Two proposed lower bounds for 9 electrons (7 up, 2 down) in a 3D trap

In the 3D continuum and in oscillator units, 9 electrons (7 up, 2 down) have H = Σ (pᵢ² + rᵢ²)/2 + Σ 6/rᵢⱼ, with 36 pairs. E is the lowest energy.
Test these claims.
(a) The ground state without repulsion, at 47/2, has a mean rᵢⱼ² of 11/2. By Jensen's inequality E ≥ 47/2 + 216/√(11/2).
(b) Use 1/r ≥ 3/(2·4.0) − r²/(2·4.0³). An antisymmetric state of 9 fermions needs 13 quanta, so E ≥ 3/2 + 25·√(1 − 54/4.0³) + 324/4.0.

Final and intermediate bounds are rounded outwards (lower ones down, upper ones up) unless marked otherwise, with their coefficients rounded in the safe direction. The gap comes from the printed bounds.

1. A determinant. Fill the unit oscillator's orbitals, labelled by Cartesian quanta: (0,0,0) (1,0,0) (0,1,0) (0,0,1) (1,1,0) (1,0,1) (0,1,1) for spin up; (0,0,0) (0,1,0) for spin down. The pair distribution follows from the form factors ⟨a|e^(ik·r)|b⟩, quoted without e^(−x/2), where x = k²/2. Each mode contributes the Laguerre polynomial Lₙ(y) on the diagonal, and the squared modulus (m!/n!)y^(n−m)[Lₘ^(n−m)(y)]² between m < n quanta, with y half the square of that component of k.
Averaged over directions, the square of the diagonal form factors' sum is 81 − 60x + 14.8x² − 4x³/3 + x⁴/21.
Exchange removes the sum of all squared moduli, 7 + 2.2x² − 2x³/35 + x⁴/21 (spin up) and 2 + x²/5 (spin down).
Halving the rest, Σ⟨e^(ik·rᵢⱼ)⟩ = (36 − 30x + 6.2x² − 67x³/105)e^(−x). By Fourier transformation, xʲe^(−x) adds to ⟨rˢ⟩ the Gaussian's value times (−s/2)(1 − s/2)…(j − 1 − s/2).
In Σ⟨1/rᵢⱼ⟩ the powers of x count as 1, 1/2, 3/4, 15/8 times √(2/π), which gives (36 − 15 + 4.65 − 67/56)·√(2/π) ≤ 19.512.
No particle can lose a quantum, so the centre of mass is in its ground state, and the relative motion has the oscillator energy 10 + 12 = 22, half of it kinetic.

2. The upper bound. Stretching only the relative coordinates by t gives ⟨H⟩ ≤ 3/2 + 11/t² + 11t² + 117.08/t. At t = 1.8, E ≤ 105.6.

3. A bound that holds. 1/r is convex in r², so 1/r ≥ 3/(2d) − r²/(2d³) for any d > 0, which leaves a solvable oscillator. The sum of rᵢⱼ² is the particle number times the sum of squared distances from the centre of mass, so only the relative modes soften, to a frequency Ω. Here Ω² = 1 − 54/d³ and the constant is 324/d. Filling shells, the relative modes give at least 22Ω. At and near the optimized d:
d = 4: Ω = √(1 − 54/4³) ≥ 0.3952 and E ≥ 3/2 + 22·0.3952 + 324/4 ≥ 91.1
d = 4.9: Ω = √(1 − 54/4.9³) ≥ 0.7355 and E ≥ 3/2 + 22·0.7355 + 324/4.9 ≥ 83.8

4. The claims.
(a) comes to 115.6 (rounded down), and is false: the trial state lies at least 10 below it. Jensen's inequality needs the mean rᵢⱼ² of the interacting state, which is free to expand.
(b) comes to about 92.4, which the bounds here don't decide. The argument fails. The spatial function is antisymmetric only within the 7 up and the 2 down, which needs ten quanta.

Result: 91.1 ≤ E ≤ 105.6. The gap is 17.7% of the trial energy's rise above the free level, 105.6 − 47/2 = 82.1.